Stability against breakup of charges (+2, +2, −1, −1, −1) of masses (2, 2, 1, 1, 1) in a plane

Five point charges move in a continuous plane, with H = Σ pᵢ²/2mᵢ + Σᵢ<ⱼ qᵢqⱼ/rᵢⱼ and ħ = 1. Particles 1 to 5 have charges +2, +2, −1, −1, −1 and masses 2, 2, 1, 1, 1. E is the bottom of the spectrum, at zero total momentum. No exclusion principle is imposed, as if identical particles were bosons or all had different internal states. Labels such as 13 name groups of particles. Is there a bound state, and by how much?

All bounds are rounded outwards (lower ones down, upper ones up), with T and the required −V rounded up. Percentages come from the printed numbers and, except the first trial function's, are rounded down.

By the HVZ theorem the continuum starts at the lowest breakup into two fragments. A trial energy proves binding only against lower bounds on those. A fragment with no attraction counts as 0, and a pair with attraction −g/r and ν = 1/mᵢ + 1/mⱼ has −2g²/ν. Triples are bounded below by a verified local energy (Barta) or by their pairs, and quadruples by a splitting into triples. Upper bounds come from Gaussians or from their own breakups. Rounded outwards:
13, 14, 15, 23, 24, 25: g = 2, ν = 1.5, energy [−5.3334, −5.3333]
123, 124, 125: [−5.3461, −5.3333], not shown to be below its pair 13
134, 135, 145, 234, 235, 245: [−7.9730, −7.9380], at least 48% below its pair 13
1234, 1235, 1245: [−11.9394, −10.6666]
1345, 2345: [−9.0874, −8.5924]

The breakups, up to symmetry, are:
fragments | their charges | energy
134 + 25 | 0, +1 | [−13.3064, −13.2713]
1234 + 5 | +2, −1 | [−11.9394, −10.6666]
1345 + 2 | −1, +2 | [−9.0874, −8.5924]
123 + 45 | +3, −2 | [−5.3461, −5.3333]
345 + 12 | −3, +4 | 0
The lowest is 134 + 25.

A first trial function is exp(−Σ aᵢⱼrᵢⱼ²), with a₁₃ = a₁₄ = a₁₅ = a₂₃ = a₂₄ = a₂₅ = 0.90 and the rest zero. Its kinetic energy is Σaν ≈ (6 × 0.90 × 1.5) ≈ 8.10. Each ⟨1/r⟩ is √(2π/Ω), where Ω is the pair's resistance in a network of conductances aᵢⱼ: Ω₁₂ = 0.7407, Ω₁₃ = Ω₁₄ = Ω₁₅ = Ω₂₃ = Ω₂₄ = Ω₂₅ = 0.7407, Ω₃₄ = Ω₃₅ = Ω₄₅ = 1.111. The potential energy is 4 × 2.913 − 12 × 2.913 + 3 × 2.378 ≈ −16.17. The total, about −8.07, is 39% short of −13.3064.

Sums of such Gaussians, symmetrized and with every aᵢⱼ locally optimized as a random search adds terms, under a growing cap on their widths, give in ball arithmetic the upper bounds U. Margins are relative, and rounded down.
Gaussians | U | margin below −13.3064 | below −13.2713 (no proof) | seconds
1 | −12.54 | −5.76% | −5.52% | 0.02
4 | −15.01 | 12.8% | 13.1% | 0.1
12 | −15.41 | 15.8% | 16.1% | 0.6
35 | −15.4997 | 16.4% | 16.7% | 2.0
100 | −15.5104 | 16.5% | 16.8% | 8.5
300 | −15.5116 | 16.5% | 16.8% | 53

U first passes −13.3064 with four Gaussians. The system is bound, by at least 2.20. A separate splitting of H into triples gives E ≥ −20.390, so the binding energy is at most 7.12.

In the last trial state (⟨1/r⟩ is rounded so as to raise the energy, and ⟨r⟩ is uncertified):
pairs | qᵢqⱼ | ⟨1/r⟩ | ⟨r⟩ | ⟨r⟩ of the pair alone
12 | +4 | 2.0612 | 0.652 | –
13, 14, 15, 23, 24, 25 | −2 | 3.9080 | 0.519 | 0.375
34, 35, 45 | +1 | 2.5429 | 0.639 | –
Its potential energy is thus V ≤ −31.022, and its kinetic energy is found to be T ≤ 5.2570/m₁ + 5.2570/m₂ + 3.4183/m₃ + 3.4183/m₄ + 3.4183/m₅. For other masses the same state, best dilated, gives E ≤ −V²/(4T). That proves binding if it's below each breakup whose fragments don't have opposite charges, since a 1/r tail binds any that do. For a fragment of three or more, lighter particles keep the lower bound, and ones f times as heavy at worst multiply it by f. For example:
change | T | E ≤ | those breakups ≥ | verdict
m₁ × 0.8 | 16.170 | −14.878 | −13.307 (134 + 25) | bound
m₁ × 1.25 | 14.987 | −16.053 | −15.300 (134 + 25) | bound
m₃ × 0.8 | 16.367 | −14.699 | −13.307 (134 + 25) | bound
m₃ × 1.25 | 14.829 | −16.224 | −15.300 (134 + 25) | bound
m₁ and m₂ × 0.8 | 16.827 | −14.297 | −12.897 (13 + 245) | bound
m₁ and m₂ × 1.25 | 14.461 | −16.637 | −15.681 (13 + 245) | bound
m₃, m₄ and m₅ × 0.8 | 18.076 | −13.309 | −12.545 (13 + 245) | bound
m₃, m₄ and m₅ × 1.25 | 13.461 | −17.873 | −16.121 (13 + 245) | bound
At the original masses it's enough that −V ≥ 28.734 > √(4 × 15.512 × 13.3064). The repulsions add up to at most 15.88 and can only raise thresholds, so they could all be 14% stronger.